Dicke model of 10 + 4 qubits

Qubits with Pauli matrices X, Y, Z form groups of N = 10 and 4, and Σₛ sums over group s. They couple to an untruncated mode through q = a + a† and yₛ = ΣₛXᵢ/√Nₛ. In units of a's quantum,
H = a†a + 0.5Σ₁Zᵢ + Σ₂Zᵢ + 0.3qy₁ + 0.3qy₂.
Enclose the ground energy E over all spin sectors, and ⟨q²⟩.

Bounds and percentage ranges are rounded outwards (lower ends down, upper ends up), and product states' energies are rounded up. Gaps and percentage errors come from the printed numbers.

With |A|² = A†A, a†a = |a − a†|²/4 + q²/4 − 1/2, so the commuting coordinates x = (q, y₁, y₂) have the potential xᵀKx/4, with K = [1, 0.6, 0.6; 0.6, 0, 0; 0.6, 0, 0]. The qubits' splittings are Δ = 1, 2. If each group were an oscillator (Holstein–Primakoff), the squared frequencies would be the eigenvalues of diag(1, 1, 2)(K + diag(0, 1, 2)), so z³ − 6z² + 7.92z − 1.84 = 0 and z ≈ 0.295, 1.47, 4.23. The unrounded roots estimate E as (Σ√z − 4)/2 − 9 ≈ −9.09290. A product state with ⟨X⟩ = 0, 0, and each mode in its best Gaussian state, gives E ≤ −9.00000. Ritz's method on 1705 permutation-symmetric states about it gives E ≤ −9.09116, a gain of C ≈ 0.0912.

From below, subtract |A|²/4 for one operator A on each mode and each qubit, as if the ground state were a Gaussian in x.
For a: A = (a − a†) + 0.896q + 0.332y₁ + 0.212y₂. Its commutator leaves (0.896 − 1)/2 = −0.052.
For a qubit of group 1: A = −icY + 1.011(X − y₁/√10) + (0.328q + 0.953y₁ − 0.024y₂)/√10. Its own X has the weight 1.011 + (0.953 − 1.011)/10 = 1.0052, so c = 1/1.0052 ≈ 0.994827 makes the commutator supply 0.5Z. In the sum over the group, Σ(X − y/√N)² = N − y² and its cross terms cancel, so the group costs 10(c² + 1.011²)/4 ≤ 5.02951.
For a qubit of group 2: A = −icY + 1.425(X − y₂/√4) + (0.297q − 0.034y₁ + 1.408y₂)/√4. Its own X has the weight 1.425 + (1.408 − 1.425)/4 = 1.42075, so c = 2/1.42075 ≈ 1.407707, and the cost is 4(c² + 1.425²)/4 ≤ 4.01227.
Let W's rows be the linear forms in x that end each A. What is left of K is
K + diag(0, 1.011², 1.425²) − WᵀW = [0.001391, 0.000042, −0.000256; 0.000042, 0.002532, 0.00036; −0.000256, 0.00036, 0.002641].
That is positive semidefinite, with the nonzero pivots 0.0014, 0.0025, 0.0025, so E ≥ −0.052 − 5.02951 − 4.01227 = −9.09378.

With more digits, and with parts of W left out:
restriction | lower bound | gap/C | time
no x in the mode's A (adiabatic) | −9.501 | 4.5 | 10 ms
W diagonal | −9.808 | 7.9 | 10 ms
no q in the qubits' A | −9.208 | 1.3 | 10 ms
no y in the mode's A | −9.159 | 0.74 | 10 ms
no restriction | −9.09178 | 0.0068 | 10 ms
The oscillator estimate is too low by 1.2% to 2.0% of C.

Re-optimized squares give H + 0.01q² ≥ −9.07843 and H − 0.01q² ≥ −9.10567. Subtracting E ≤ −9.09116 and dividing shows 1.273 ≤ ⟨q²⟩ ≤ 1.451 in the ground state, where a's vacuum has 1.

With one thing changed, and C taken afresh in each row:
change | product state's ⟨X⟩ | its energy | oscillator estimate | E | gap/C
mode–qubit couplings × 0.25 | 0, 0 | −9.0000000 | −9.0047369 | [−9.0047353, −9.0047341] | 2.5e-4
× 0.5 | 0, 0 | −9.000000 | −9.019586 | [−9.019552, −9.019535] | 8.7e-4
× 0.75 | 0, 0 | −9.00000 | −9.04689 | [−9.04667, −9.04655] | 0.0026
× 1.5 | 0.596, 0.506 | −9.164 | unstable | [−9.444, −9.368] | 0.37
× 2 | 0.901, 0.854 | −11.726 | unstable | [−11.943, −11.772] | 3.7
each N × 4 | 0, 0 | −36.00000 | −36.09290 | [−36.09262, −36.09244] | 0.0019
each N × 20 | 0, 0 | −180.000000 | −180.092899 | [−180.092843, −180.092805] | 4.1e-4